Masses 1, 4, 5 and 5 with charges 3, 1, 1 and 1 in a 3D trap, at coupling 0.2

In the 3D continuum (ħ = 1), with no exchange symmetry imposed,
H = p₁²/2 + p₂²/8 + p₃²/10 + p₄²/10 + 3r₁²/2 + r₂²/2 + r₃²/2 + r₄²/2 + 0.6/r₁₂ + 0.6/r₁₃ + 0.6/r₁₄ + 0.2/r₂₃ + 0.2/r₂₄ + 0.2/r₃₄.
Bound the lowest energy E.

Final and intermediate bounds are rounded outwards (lower ones down, upper ones up), with their coefficients rounded in the safe direction. Gaps come from the printed bounds.

1. No repulsion. Dropping the positive repulsion leaves independent oscillators, so E ≥ (3/2)(√3 + 1/2 + √5/5 + √5/5) ≥ 4.689.

2. Tangents. By convexity in r², g/r ≥ 3g/(2d) − gr²/(2d³):
d = 1.4: 0.6/r₁₂ ≥ 0.6428 − 0.219r₁₂²/2
d = 1.4: 0.6/r₁₃ ≥ 0.6428 − 0.219r₁₃²/2
d = 1.4: 0.6/r₁₄ ≥ 0.6428 − 0.219r₁₄²/2
d = 1.4: 0.2/r₂₃ ≥ 0.2142 − 0.073r₂₃²/2
d = 1.4: 0.2/r₂₄ ≥ 0.2142 − 0.073r₂₄²/2
d = 1.3: 0.2/r₃₄ ≥ 0.2307 − 0.092r₃₄²/2
The potential is then at least 2.5875 + Σ Kᵢⱼrᵢ·rⱼ/2, with K = [2.343, 0.219, 0.219, 0.219; 0.219, 0.635, 0.073, 0.073; 0.219, 0.073, 0.616, 0.092; 0.219, 0.073, 0.092, 0.616].

3. A sum of squares. For symmetric B and the mass matrix M, Σ ‖(∇ⱼ + (Br)ⱼ)ψ‖²/(2mⱼ) ≥ 0 says that the kinetic energy plus r·BM⁻¹Br/2 is at least (3/2)Σ Bᵢᵢ/mᵢ. B = [1.52, 0.11, 0.11, 0.11; 0.11, 1.56, 0.08, 0.08; 0.11, 0.08, 1.71, 0.11; 0.11, 0.08, 0.11, 1.71] leaves
K − BM⁻¹B = [0.024735, 0.00538, 0.00956, 0.00956; 0.00538, 0.01194, 0.00058, 0.00058; 0.00956, 0.00058, 0.01506, 0.00306; 0.00956, 0.00058, 0.00306, 0.01506],
which is diagonally dominant, hence nonnegative. Dropping it, E ≥ 2.5875 + (3/2)(1.52 + 1.56/4 + 1.71/5 + 1.71/5) ≥ 6.478.

4. A Gaussian trial state. In exp(−r·Cr/20), ⟨pᵢ²⟩ = 0.15Cᵢᵢ, and each Cartesian component has the covariance 5C⁻¹. A component of rᵢⱼ has the variance σ² = 5(C⁻¹ᵢᵢ + C⁻¹ⱼⱼ − 2C⁻¹ᵢⱼ), and ⟨1/rᵢⱼ⟩ = √(2/π)/σ. Take C = [15, 1, 1, 1; 1, 15, 1, 1; 1, 1, 16, 1; 1, 1, 1, 16], whose leading minors are 15, 224, 3556, 56280, with C⁻¹ = [3795, −225, −210, −210; −225, 3795, −210, −210; −210, −210, 3556, −196; −210, −210, −196, 3556]/56280.
Kinetic energy: 0.075(15 + 15/4 + 16/5 + 16/5) ≤ 1.8863
Trap: (15/2)(3·3795 + 3795 + 3556 + 3556)/56280 ≤ 2.9707
Repulsion: √(22512/π)·(0.6/√8040 + 0.6/√7771 + 0.6/√7771 + 0.2/√7771 + 0.2/√7771 + 0.2/√7504) ≤ 2.2984
So E ≤ 1.8863 + 2.9707 + 2.2984 ≤ 7.156.

Result: 6.478 ≤ E ≤ 7.156. The gap is 27.5% of the trial energy's rise above step 1, 2.467.

Second case. With no exchange symmetry imposed,
H = p₁²/2 + p₂²/8 + p₃²/10 + p₄²/10 + 3r₁²/2 + r₂²/2 + r₃²/2 + r₄²/2 + 1.5/r₁₂ + 1.5/r₁₃ + 1.5/r₁₄ + 0.5/r₂₃ + 0.5/r₂₄ + 0.5/r₃₄.

1. No repulsion. As in the last case.

2. Tangents. By convexity in r², g/r ≥ 3g/(2d) − gr²/(2d³):
d = 1.6: 1.5/r₁₂ ≥ 1.4062 − 0.367r₁₂²/2
d = 1.6: 1.5/r₁₃ ≥ 1.4062 − 0.367r₁₃²/2
d = 1.6: 1.5/r₁₄ ≥ 1.4062 − 0.367r₁₄²/2
d = 1.6: 0.5/r₂₃ ≥ 0.4687 − 0.123r₂₃²/2
d = 2: 0.5/r₂₄ ≥ 0.375 − 0.063r₂₄²/2
d = 1.6: 0.5/r₃₄ ≥ 0.4687 − 0.123r₃₄²/2
The potential is then at least 5.531 + Σ Kᵢⱼrᵢ·rⱼ/2, with K = [1.899, 0.367, 0.367, 0.367; 0.367, 0.447, 0.123, 0.063; 0.367, 0.123, 0.387, 0.123; 0.367, 0.063, 0.123, 0.447].

3. A sum of squares. B = [1.36, 0.22, 0.22, 0.22; 0.22, 1.24, 0.13, 0.02; 0.22, 0.13, 1.27, 0.14; 0.22, 0.02, 0.14, 1.39] leaves
K − BM⁻¹B = [0.01794, −0.007, −0.00139, −0.00062; −0.007, 0.01074, 0.00072, −0.0008; −0.00139, 0.00072, 0.007875, −0.00053; −0.00062, −0.0008, −0.00053, 0.00816],
which is diagonally dominant, hence nonnegative. Dropping it, E ≥ 5.531 + (3/2)(1.36 + 1.24/4 + 1.27/5 + 1.39/5) = 8.834.

4. A Gaussian trial state. Take C = [13, 2, 2, 2; 2, 11, 1, 1; 2, 1, 12, 2; 2, 1, 2, 12], whose leading minors are 13, 139, 1619, 18480, with C⁻¹ = [1520, −240, −200, −200; −240, 1740, −90, −90; −200, −90, 1619, −229; −200, −90, −229, 1619]/18480.
Kinetic energy: 0.075(13 + 11/4 + 12/5 + 12/5) ≤ 1.5413
Trap: (15/2)(3·1520 + 1740 + 1619 + 1619)/18480 ≤ 3.8710
Repulsion: √(7392/π)·(1.5/√3740 + 1.5/√3539 + 1.5/√3539 + 0.5/√3539 + 0.5/√3539 + 0.5/√3696) ≤ 4.8503
So E ≤ 1.5413 + 3.8710 + 4.8503 ≤ 10.263.

Result: 8.834 ≤ E ≤ 10.263. The gap is 25.6% of the trial energy's rise above step 1, 5.574.

Third case. With no exchange symmetry imposed,
H = p₁²/2 + p₂²/8 + p₃²/10 + p₄²/10 + 3r₁²/2 + r₂²/2 + r₃²/2 + r₄²/2 + 3/r₁₂ + 3/r₁₃ + 3/r₁₄ + 1/r₂₃ + 1/r₂₄ + 1/r₃₄.

1. No repulsion. Dropping the positive repulsion leaves independent oscillators, so E ≥ (3/2)(√3 + 1/2 + √5/5 + √5/5) ≥ 4.68.

2. Tangents. By convexity in r², g/r ≥ 3g/(2d) − gr²/(2d³):
d = 1.9: 3/r₁₂ ≥ 2.368 − 0.438r₁₂²/2
d = 2: 3/r₁₃ ≥ 2.25 − 0.375r₁₃²/2
d = 1.9: 3/r₁₄ ≥ 2.368 − 0.438r₁₄²/2
d = 2: 1/r₂₃ ≥ 0.75 − 0.125r₂₃²/2
d = 2: 1/r₂₄ ≥ 0.75 − 0.125r₂₄²/2
d = 2: 1/r₃₄ ≥ 0.75 − 0.125r₃₄²/2
The potential is then at least 9.236 + Σ Kᵢⱼrᵢ·rⱼ/2, with K = [1.749, 0.438, 0.375, 0.438; 0.438, 0.312, 0.125, 0.125; 0.375, 0.125, 0.375, 0.125; 0.438, 0.125, 0.125, 0.312].

3. A sum of squares. B = [1.3, 0.28, 0.23, 0.28; 0.28, 0.94, 0.12, 0.1; 0.23, 0.12, 1.24, 0.12; 0.28, 0.1, 0.12, 1.05] leaves
K − BM⁻¹B = [0.01314, −0.00292, 0.00384, 0.00268; −0.00292, 0.00782, 0.00024, −0.00078; 0.00384, 0.00024, 0.0081, 0.00264; 0.00268, −0.00078, 0.00264, 0.00772],
which is diagonally dominant, hence nonnegative. Dropping it, E ≥ 9.236 + (3/2)(1.3 + 0.94/4 + 1.24/5 + 1.05/5) ≥ 12.22.

4. A Gaussian trial state. Take C = [13, 3, 3, 3; 3, 8, 1, 1; 3, 1, 8, 1; 3, 1, 1, 8], whose leading minors are 13, 95, 693, 5047, with C⁻¹ = [490, −147, −147, −147; −147, 693, −28, −28; −147, −28, 693, −28; −147, −28, −28, 693]/5047.
Kinetic energy: 0.075(13 + 8/4 + 8/5 + 8/5) = 1.365
Trap: (15/2)(3·490 + 693 + 693 + 693)/5047 ≤ 5.274
Repulsion: √(2018.8/π)·(3/√1477 + 3/√1477 + 3/√1477 + 1/√1442 + 1/√1442 + 1/√1442) ≤ 7.940
So E ≤ 1.365 + 5.274 + 7.940 ≤ 14.58.

Result: 12.22 ≤ E ≤ 14.58. The gap is 23.8% of the trial energy's rise above step 1, 9.9.